Two electrons in a triple well, in one dimension

Two electrons (ħ = m = 1) move in the continuum on the whole line, in the potential v(x) = −3.5 exp(−(x + 3)²) − 3 exp(−x²) − 3 exp(−(x − 3)²). They have the softened Coulomb repulsion w(r) = 0.5/√(r² + 1). E is the lowest singlet, and E′ the lowest triplet.

Bounds, including those on v, orbital energies and Onsager's cost, are rounded outwards (lower ones down, upper ones up). Gaps and the percentage recovered come from the printed numbers.

Cutting the line at ±7 with Neumann conditions can only lower E, and v ≥ −0.001 outside. With one or two electrons out there, their repulsion dropped and the rest bounded as below, the energy is at least −2.378 − 0.001 = −2.379 or −2 × 0.001 = −0.002. So a lower bound for |x| < 7 holds on the whole line, up to −2.379.

Inside the cuts, orbitals 1 to 3 have energies of at least −2.378, −2.021, −1.935. Dropping w gives E ≥ −2 × 2.378 = −4.756.

Onsager: w is positive definite, so the two electrons with countercharges 1.3, 0.3 and 0.3 at −3, 0 and 3 have energy ≥ 0, self-terms included. In place of their repulsion, v gains 1.3w(|x + 3|) + 0.3w(|x|) + 0.3w(|x − 3|), at a cost of ½(2 + 1.3² + 0.3² + 0.3²)w(0) + 0.48w(3) + 0.39w(6) ≤ 1.076. The new levels inside the cuts give E ≥ −2 × 1.726 − 1.076 = −4.528, recovering 55% of w's effect (about 0.411).

A preliminary trial state gives E ≤ −4.34. Bazley's inequality w ≥ P[P(w + c)⁻¹P]⁻¹P − c holds for any projection P and shift c > 0. If P keeps the orbital products with energy under the cutoff −4.34 + c, all others stay at or above −4.34, and a finite matrix gives the bound. For the orbitals (1,1) alone, ⟨w⟩ ≈ 0.421 would become 1/1.406 − 0.3 ≈ 0.411 at c = 0.3. The cutoff −4.04 keeps (1,1), (1,2), (1,3) and (2,2), where 1/(w + 0.3) ≈ [[1.406, −0.081, −0.061, −0.009], [−0.081, 2.344, −0.239, 0.068], [−0.061, −0.239, 2.380, 0.014], [−0.009, 0.068, 0.014, 1.775]]. From unrounded entries and orbital energies, H becomes [[−4.341, 0.027, 0.021, 0.003], [0.027, −4.265, 0.044, −0.017], [0.021, 0.044, −4.186, −0.005], [0.003, −0.017, −0.005, −3.777]], which gives −4.351. The best trial state's main configurations in the first eight orbitals have these uncertified weights.
orbitals | energy | in that matrix's lowest state | in the best trial state
(1,1) | −2 × 2.378 = −4.756 | 0.9199 | 0.9061
(1,2) | −2.378 − 2.021 = −4.399 | 0.0776 | 0.0912
(1,3) | −2.378 − 1.935 = −4.313 | 0.0023 | 0.0020
all others | – | 0.0002 | 0.0007

Rayleigh–Ritz with walls at ±7 gives upper bounds, and gaps are relative to w's effect, 0.411.
c | cutoff | Neumann states | lower | upper | gap | time
0.3 | −4.04 | 4 | −4.3502 | −4.3435 | 1.6% | 90 ms
2 | −2.34 | 13 | −4.3455 | −4.3439 | 0.39% | 90 ms
5 | 0.66 | 56 | −4.34490 | −4.34476 | 0.034% | 90 ms
10 | 5.66 | 141 | −4.344870 | −4.344855 | 0.0036% | 0.11 s
So −4.344870 ≤ E ≤ −4.344855. The trial state has ⟨w⟩ ≈ 0.375 and largest natural occupations 1.992, 0.008, under 0.001, under 0.001, with 1.81, 0.16 and 0.03 electrons nearest to x = −3, 0 and 3.

The same method encloses the other state.
state | bound without w (inside the cuts) | main orbitals and weight | lower | upper | minus E
lowest triplet | −4.399 | (1,2), 85% | −4.2868025 | −4.2867959 | [0.0580525, 0.0580741]

Other repulsions give:
w | E | E′ − E
0.05/√(r² + 1) | [−4.71277, −4.71276] | [0.32745, 0.32748]
0.125/√(r² + 1) | [−4.64987, −4.64985] | [0.28281, 0.28284]
0.25/√(r² + 1) | [−4.54579, −4.54577] | [0.20728, 0.20732]
0.75/√(r² + 1) | [−4.24169, −4.24167] | [0.00224, 0.00228]